The third electron miniband of a GaAs/AlGaAs superlattice with six layers in 18 nm

At zero in-plane momentum, an electron's envelope u(z) has H = −(d/dz) p (d/dz) + V, with p = (38.1/m) meV nm² for a relative mass m. These model layers repeat without end:

layer | material | d (nm) | V (meV) | m
1 | Al0.3Ga0.7As | 1.5 | 250 | 0.092
2 | GaAs | 5 | 0 | 0.067
3 | Al0.1Ga0.9As | 1.5 | 85 | 0.075
4 | Al0.3Ga0.7As | 1.5 | 250 | 0.092
5 | GaAs | 6 | 0 | 0.067
6 | Al0.1Ga0.9As | 2.5 | 85 | 0.075

Enclose miniband 3 for all Bloch vectors, in meV.

All bounds are rounded outwards (lower ones down, upper ones up). Widths, gaps and percentages come from the printed bounds.

A free (Neumann) cut lets u jump, so it can only lower the levels. A hard (Dirichlet) one forces u = 0, and can only raise them. Neither leaves any dependence on the Bloch vector. Cutting all six interfaces leaves boxes with levels V + p(jπ/d)², from j = 0 if free and j = 1 if hard. Here p ≈ 414.13, 568.7, 508.0, 414.13, 568.7, 508.0 and pπ²/d² ≈ 1817, 224.5, 2228, 1817, 155.9, 802.2. Rounded outwards, the free levels start 0, 0, 85, 85 and the hard ones 156, 225, 624, 888.

Cutting through the middles of layers 1 and 4 leaves two wells.

between layers | lowest free levels ≥ | lowest hard levels ≤
1 and 4 | 46.2, 191.3 | 88.3, 348.7
4 and 1 | 38.8, 148.3, 303.0 | 63.6, 241.0, 497.7

Sorted, these put miniband 3 in [148.3, 241.0] and miniband 4 above 191.3, which doesn't separate them.

Each level is certified by a count. A layer's solution with end values u and w gives ⟨H − E⟩ = a(u² + w²) − 2buw, where q = √(|E − V|/p), a = pq cot qd and b = pq/sin qd (hyperbolic if E < V). Adding these forms gives an exact Schur complement, a cyclic matrix in which neighbouring interfaces couple by −b (the last by +b if u is antiperiodic). So the levels below E number Σ ⌊qd/π⌋, over layers with E > V, plus that matrix's negative pivots (Wittrick–Williams).

By Floquet theory the bottom of miniband 3 is the third periodic level. At E = 162.9, with p and q unrounded in the later columns:

layer | E − V | q | qd | a | b
1 | −87.1 | 0.4586 | 0.688 | 318.322 | 255.457
2 | 162.9 | 0.5352 | 2.676 | −605.949 | 678.092
3 | 77.9 | 0.3916 | 0.587 | 298.790 | 358.955
4 | −87.1 | 0.4586 | 0.688 | 318.322 | 255.457
5 | 162.9 | 0.5352 | 3.211 | 4356.459 | −4367.078
6 | 77.9 | 0.3916 | 0.979 | 133.717 | 239.694

From the interface before layer 1, the diagonal is 452.039, −287.627, −307.159, 617.112, 4674.781, 4490.176 and the corner entry −239.694. These rounded entries have pivots 452, −432, 757, 447, 4529, 0.13, of the same signs as the exact ones, so the count is 1 + 1 = 2 and the bottom is above 162.9.

The top of miniband 3 is the third antiperiodic level. At E = 194.6:

layer | E − V | q | qd | a | b
1 | −55.4 | 0.3658 | 0.549 | 303.25 | 262.71
2 | 194.6 | 0.5850 | 2.925 | −1511.31 | 1547.49
3 | 109.6 | 0.4645 | 0.697 | 282.01 | 367.70
4 | −55.4 | 0.3658 | 0.549 | 303.25 | 262.71
5 | 194.6 | 0.5850 | 3.510 | 861.93 | −923.90
6 | 109.6 | 0.4645 | 1.161 | 102.44 | 257.24

From the interface before layer 1, the diagonal is 405.69, −1208.06, −1229.30, 585.26, 1165.18, 964.37 and the corner entry 257.24. These rounded entries have pivots 406, −1378, 508, 319, 949, −0.51, of the same signs as the exact ones, so the count is 1 + 2 = 3 and the top is below 194.6.

Bisecting on the same count gives the levels for each choice of cut:

cut at | bottom ≥ | top ≤ | excess over the last row's width | time
every interface | 85 | 624 | 1605% | –
every barrier | 148.3 | 241.0 | 193% | 0.4 s
middle of layer 1 only | 159.2 | 199.3 | 27% | 90 ms on average
middle of layer 2 only | 78 | 225 | 365% | –
middle of layer 3 only | 160.6 | 194.7 | 7.8% | –
middle of layer 4 only | 160.0 | 206.8 | 48% | –
middle of layer 5 only | 77 | 211 | 324% | –
middle of layer 6 only | 162.5 | 226.9 | 104% | –
no cut | 162.91 | 194.53 | – | 70 ms

The free cut in layer 1 loses about 3.7 at the bottom. Adding γu² just after it and subtracting γu² just before it changes nothing in the uncut crystal, but makes the bound 161.99 at γ = −39, 162.91 at γ = −77 and 159.10 at γ = −150 meV nm. These γ are chosen from the uncut crystal's edge state, as about half, once and twice its p(du/dz)/u ≈ −77.3 there.

With no cut, the bottom is also at most 162.92 and the top at least 194.52, so the width lies in [31.60, 31.62]. Miniband 2 ends in [74.39, 74.40], so the gap below lies in [88.51, 88.53]. Miniband 4 starts in [231.68, 231.69], so the gap above lies in [37.15, 37.17].